A donor in a flat parabolic wire and a perpendicular magnetic field

The confinement has ω_x = 0.25, and B = 1 lies along z. In effective atomic units and without spin, H = ½(p + A)² + 0.03125x² − 1/r, with A = (0, x). Enclose E, the lowest level with even parity under (x, y) → (−x, −y), in the 2D continuum.

Bounds, including intermediate ones, are rounded outwards (lower ones down, upper ones up). Gaps and percentages come from the printed numbers.

Expanded, H = H₀ − 1/r with H₀ = ½p² + 0.53125x² + x p_y. Its normal modes have Ω⁴ − 1.0625Ω² = 0, or Ω = 0 and 1.0308. So its spectrum in the sector starts at E₀ ≈ 0.5154.

By the diamagnetic inequality, 0.499(p + A)² − 1/r ≥ −2/0.998. The rest of H is at least 0.005, so E ≥ −2.000. Giving 0.027p² to the attraction puts its level n = 1/2 at −2/0.054. Then H₀ − 0.027p² has Ω⁴ − 1.0051Ω² = 0, or Ω = 0 and 1.003, so it's at least 0.501. Together, E ≥ −36.537. From above, the trial function e^(−λr) with n, m = 1/2, 0 has ⟨H⟩ = 0.5λ² − 2λ + (51/128)/λ², and λ = 2.1 gives E ≤ −1.904.

To prove E ≥ ε, show that H − ε has no negative eigenvalue. For a share t of the kinetic energy, write H − ε = [t(p² + λ²)/2 − 1/r] + W. The bracket is diagonal in the Sturmians, which are Coulomb functions with the common exponent λ and ⟨1/r⟩ = 1. Its entries are tλn − 1, with n = radial nodes + |m| + ½, so only the first few are negative. If W ≥ 0, then W ≥ WP(PWP)⁻¹PW for any projector P (Aronszajn), and with P on a few Sturmians that leaves a finite matrix. For one function φ, with w = ⟨s, Wφ⟩ on each Sturmian s, the determinant changes sign, so that one negative eigenvalue is lifted, if ⟨φ, Wφ⟩ + Σw²/(tλn − 1) < 0. Sturmians left out of a table have w = 0.

Take t = 0.052, λ = 20 and ε = −10. Then H₀ − 0.026p² has Ω⁴ − 1.0073Ω² = 0, or Ω = 0 and 1.0036, so it's at least 0.50180. That is at least ε + tλ²/2 = 0.4, so W ≥ 0. For the single Sturmian φ with n, m = 1/2, 0,
  Wφ = [9.48/r − 190 + 0.53125x² + x p_y]φ.
The table has each operator's element between s and φ at λ = 1. By scaling, w is their sum with the weights −190/20 = −9.5, 0.53125/20³ ≈ 6.6406e-5 and 1/20 = 0.05, plus 9.48 for s = φ.
s (n, m) | overlap | x² | x p_y | w | tλn − 1 | w²/(tλn − 1)
1/2, 0 | 1/2 | 3/8 | 0 | 4.730 | −0.48 | −46.61
3/2, 0 | −1/2 | −9/8 | 0 | 4.750 | 0.56 | 40.29
5/2, 0 | 0 | 9/8 | 0 | 7.471e-5 | 1.6 | 3.5e-9
5/2, 2 | 0 | 5√6/16 | √6/8 | 0.01536 | 1.6 | 1.5e-4
5/2, −2 | 0 | 5√6/16 | −√6/8 | −0.01526 | 1.6 | 1.5e-4
7/2, 0 | 0 | −3/8 | 0 | −2.490e-5 | 2.64 | 2.3e-10
7/2, 2 | 0 | −√30/16 | 0 | −2.273e-5 | 2.64 | 2.0e-10
7/2, −2 | 0 | −√30/16 | 0 | −2.273e-5 | 2.64 | 2.0e-10
The last column and ⟨φ, Wφ⟩ = 4.730 add up to −1.6 < 0. That lifts the bracket's only negative entry, so E ≥ −10.

A mixture φ = Σ c·s does better, at t = 0.048, λ = 15 and ε = −5.4. Then H₀ − 0.024p² has Ω⁴ − 1.0115Ω² = 0, or Ω = 0 and 1.00573, so it's at least 0.50286. That covers ε + tλ²/2 = 0. With ⟨X⟩ for ⟨s, Xφ⟩ at λ = 15,
  w = ⟨s, Wφ⟩ = 14.28·n·c − 107.1⟨1⟩ + 0.53125⟨x²⟩ + ⟨x p_y⟩.
s (n, m) | c | ⟨1⟩ | ⟨x²⟩ | ⟨x p_y⟩ | w | tλn − 1 | w²/(tλn − 1)
1/2, 0 | 10 | 0.4333 | 0.002111 | 0 | 24.99 | −0.64 | −975.8
3/2, 0 | −3 | −0.63333 | −0.0076667 | 0 | 3.566 | 0.08 | 159.0
5/2, 0 | 0 | 0.2000 | 0.01033 | 0 | −21.41 | 0.8 | 573.0
5/2, 2 | 0 | 0 | 0.005670 | 0.3266 | 0.3296 | 0.8 | 0.14
5/2, −2 | 0 | 0 | 0.005670 | −0.3266 | −0.3236 | 0.8 | 0.13
7/2, 0 | 0 | 0 | −0.006111 | 0 | −0.003246 | 1.52 | 6.9e-6
7/2, 2 | 0 | 0 | −0.004361 | −0.1369 | −0.1392 | 1.52 | 0.013
7/2, −2 | 0 | 0 | −0.004361 | 0.1369 | 0.1346 | 1.52 | 0.012
9/2, 0 | 0 | 0 | 0.0013333 | 0 | 7.083e-4 | 2.24 | 2.2e-7
9/2, 2 | 0 | 0 | 0.001054 | 0 | 5.599e-4 | 2.24 | 1.4e-7
9/2, −2 | 0 | 0 | 0.001054 | 0 | 5.599e-4 | 2.24 | 1.4e-7
Here Σ cw = 239.2 and the last column sums to −243.5. Their total is negative, so E ≥ −5.4.

Now P takes all Sturmians with n ≤ N. The upper bound is Rayleigh–Ritz's in the same shells, with its own λ, and both are checked in interval arithmetic.
N | functions | λ | t | lower | upper | gap/binding | seconds, given λ
1/2 | 1 | 20 | 0.052 | −10.0 | −1.90 | 3.3 | 0.01
3/2 | 2 | 15 | 0.048 | −5.2 | −1.90 | 1.3 | 0.01
5/2 | 5 | 11 | 0.055 | −3.0 | −1.94 | 0.43 | 0.01
9/2 | 13 | 4 | 0.055 | −2.008 | −1.9496 | 0.024 | 0.01
13/2 | 25 | 3 | 0.054 | −1.9514 | −1.94979 | 6.5e-4 | 0.01
19/2 | 50 | 4 | 0.054 | −1.949830 | −1.9498087 | 8.6e-6 | 0.02
27/2 | 98 | 4 | 0.054 | −1.94980955 | −1.94980938 | 6.9e-8 | 0.02
With E₀ ≈ 0.515388203, the binding energy obeys 2.46519758 ≤ E₀ − E ≤ 2.46519776, and relative gaps use its lower end. The earlier lower bounds fall short of the best upper one by 2.0% (diamagnetic inequality), 1400% (shared kinetic energy), 327% (one-function projection) and 140% (mixture). For a host like ZnSe (mass 0.16, permittivity 9) the energy unit is 53.8 meV, so this level lies about 133 meV below E₀ at 74.3 T.

Perturbation theory from −2 adds 51/512 at first order, and −0.01096 (|m| = 0) and −0.05273 (|m| = 2) at second order. Its total, −1.9641, is below the best lower bound by 0.58% of the binding energy.

Keeping only the lowest angular momenta, at N = 13/2 and the same λ, with t searched afresh:
max abs(m) | its weight in ψ at N = 27/2 (uncertified) | lower | upper
0 | 0.9895 | none found | −1.90
2 | 0.0102 | none found | −1.94
4 | 2.3e-4 | −1.970 | −1.9497

The best Ritz function's moments (uncertified), with the first trial's in brackets, are ⟨1/r⟩ ≈ 4.09 (4.20), ⟨x²⟩ ≈ 0.170 (0.170), ⟨y²⟩ ≈ 0.172 (0.170) and ⟨L_z⟩ ≈ 8.97e-4 (0).

Other levels, bounded the same way:
sector | level | lower | upper | level − E ≥ | ≤
odd m | 1 | −0.1650 | −0.1649 | 1.7848 | 1.7850

The sector's lowest level of H + gx² is concave in g, and its slope is the mean ⟨x²⟩. So the chords between lower bounds at ±g and E ≤ −1.94980938 enclose that mean.
g | lower at g | lower at −g | mean ≥ | ≤
0.009 | −1.94828203 | −1.95134304 | 0.16970 | 0.17041
0.0009 | −1.94965652 | −1.94996262 | 0.16984 | 0.17027
0.00009 | −1.94979425 | −1.94982486 | 0.1681 | 0.1720